A particle in a polyiamond of 38 triangles

▲A ·· ·· ·· ▲B ·· ▲C ▼D ·· ·· ··
▼E ▲F ▼G ▲H ▼I ▲J ▼K ▲L ▼M ▲N ··
▲O ▼P ▲Q ▼R ▲S ▼T ▲U ▼V ▲W ▼X ▲Y
·· ▲Z ▼a ▲b ▼c ▲d ▼e ▲f ·· ·· ··
·· ▼g ▲h ·· ▲i ▼j ▲k ▼l ·· ·· ··

These equilateral triangles of side 1 are joined along their common edges. Bound the lowest eigenvalue λ₁ of the continuum −∇² with hard walls. How fast do the bounds converge?

Bounds are rounded outwards (lower ones down, upper ones up), and the tabulated levels μ are rounded down. Gaps and errors come from the printed numbers.

The area is 19√3/2, so Faber–Krahn gives λ₁ ≥ 1.104. Along the three lattice directions, chord lengths ℓ are at most (6, 4, 4) in Q, R, S, T and U; (5, 4, 4) in H, I and J; (4, 4, 4) in a, b, c, d and e. Each chord costs at least π²/ℓ², |∇ψ|² is 2/3 of the three squared derivatives' sum, and no triangle, listed or not, has a smaller Σ1/ℓ² than the first, so λ₁ ≥ (2π²/3)(1/36 + 1/16 + 1/16) ≥ 1.005.

Crouzeix–Raviart functions are linear on each triangle and match only at edge midpoints. Their lowest level μ obeys μu = 16u − 4s, where s sums u over the other edges of an edge's two triangles. By Collatz–Wielandt, the largest s/u for any positive u on the 44 inner edges bounds μ from below:

edge | u | s | s/u ≤
AE | 5 | 17 | 3.400
BI | 36 | 60 + 69 = 129 | 3.584
CD | 10 | 36 | 3.600
CK | 36 | 10 + 68 + 53 = 131 | 3.639
EF | 17 | 5 + 25 + 30 = 60 | 3.530
FG | 25 | 17 + 30 + 43 = 90 | 3.600
FP | 30 | 17 + 25 + 21 + 46 = 109 | 3.634
GH | 43 | 25 + 60 + 71 = 156 | 3.628
HI | 60 | 36 + 43 + 71 + 69 = 219 | 3.650
HR | 71 | 43 + 60 + 69 + 87 = 259 | 3.648
IJ | 69 | 36 + 60 + 68 + 88 = 252 | 3.653
JK | 68 | 36 + 69 + 88 + 53 = 246 | 3.618
JT | 88 | 69 + 68 + 95 + 89 = 321 | 3.648
KL | 53 | 36 + 68 + 33 + 53 = 190 | 3.585
LM | 33 | 53 + 53 + 12 = 118 | 3.576
LV | 53 | 53 + 33 + 69 + 38 = 193 | 3.642
MN | 12 | 33 + 10 = 43 | 3.584
NX | 10 | 12 + 16 + 8 = 36 | 3.600
OP | 21 | 30 + 46 = 76 | 3.620
PQ | 46 | 30 + 21 + 69 + 48 = 168 | 3.653
QR | 69 | 71 + 46 + 48 + 87 = 252 | 3.653
Qa | 48 | 46 + 69 + 25 + 34 = 174 | 3.625
RS | 87 | 71 + 69 + 95 + 82 = 317 | 3.644
ST | 95 | 88 + 87 + 82 + 89 = 346 | 3.643
Sc | 82 | 87 + 95 + 50 + 66 = 298 | 3.635
TU | 89 | 88 + 95 + 69 + 72 = 324 | 3.641
UV | 69 | 53 + 89 + 72 + 38 = 252 | 3.653
Ue | 72 | 89 + 69 + 62 + 41 = 261 | 3.625
VW | 38 | 53 + 69 + 16 = 138 | 3.632
WX | 16 | 10 + 38 + 8 = 56 | 3.500
XY | 8 | 10 + 16 = 26 | 3.250
Za | 25 | 48 + 8 + 34 = 90 | 3.600
Zg | 8 | 25 + 3 = 28 | 3.500
ab | 34 | 48 + 25 + 50 = 123 | 3.618
bc | 50 | 82 + 34 + 66 = 182 | 3.640
cd | 66 | 82 + 50 + 62 + 46 = 240 | 3.637
de | 62 | 72 + 66 + 46 + 41 = 225 | 3.630
dj | 46 | 66 + 62 + 19 + 21 = 168 | 3.653
ef | 41 | 72 + 62 + 14 = 148 | 3.610
fl | 14 | 41 + 10 = 51 | 3.643
gh | 3 | 8 | 2.667
ij | 19 | 46 + 21 = 67 | 3.527
jk | 21 | 46 + 19 + 10 = 75 | 3.572
kl | 10 | 14 + 21 = 35 | 3.500

So μ ≥ 16 − 4×84/23 = 32/23, from IJ, PQ, QR, UV and dj. Liu's bound 1/λ₁ ≤ 1/μ + (0.1893h)² allows for what such functions miss on triangles of side h. With h = 1 it gives λ₁ ≥ 1.325. From above, take a continuous piecewise linear ψ with these values on the lattice with h = 1/2, where dots lie on the wall:

     ·               ·       ·   ·   ·
   ·   ·           ·   ·   ·   1   ·
 ·   0   ·   ·   ·   4   ·   4   ·   ·   ·
   ·   2   5   8  11  11  10   8   4   2   ·
     ·   5  11  15  18  17  14   9   5   2   ·
   ·   3   8  14  19  20  17  11   5   2   1   ·
 ·   ·   ·   9  14  17  17  12   ·   ·   ·   ·   ·
       ·   3   7  10  12  11   6   ·
     ·   1   ·   ·   ·   6   6   3   ·
       ·   0   ·   ·   2   3   2   ·
         ·   ·   ·   ·   ·   ·   ·

With Σψ² = 4869 and Σψψ′ = 12798 over neighbouring pairs, λ₁ ≤ 32(14607 − 12798)/(14607 + 12798) ≤ 2.113. On finer meshes, the same two methods give:

h | edges | μ | lower | upper | gap/upper | time
1/2 | 202 | 1.6926 | 1.6673 | 2.0984 | 21% | 20 ms
1/4 | 860 | 1.79358 | 1.7864 | 1.9523 | 8.5% | 30 ms
1/8 | 3544 | 1.835996 | 1.83411 | 1.90064 | 3.5% | 90 ms
1/16 | 14384 | 1.853814 | 1.85333 | 1.88078 | 1.5% | 1.1 s (also bounding λ₂ to λ₅)

Given λ₂ ≥ 3.73 from the last mesh, Lehmann–Goerisch with 4049 quartic functions narrows this to 1.86690 ≤ λ₁ ≤ 1.86704.

Against λ₁ ≈ 1.86697, halving h divides the lower bound's error by 2.48, 2.45 and 2.41 in turn, and the upper bound's by 2.71, 2.53 and 2.44. The widest corners are 300°, where ψ grows as r^(3/5), so the factor should tend to 2^(6/5) = 2.30 rather than 4.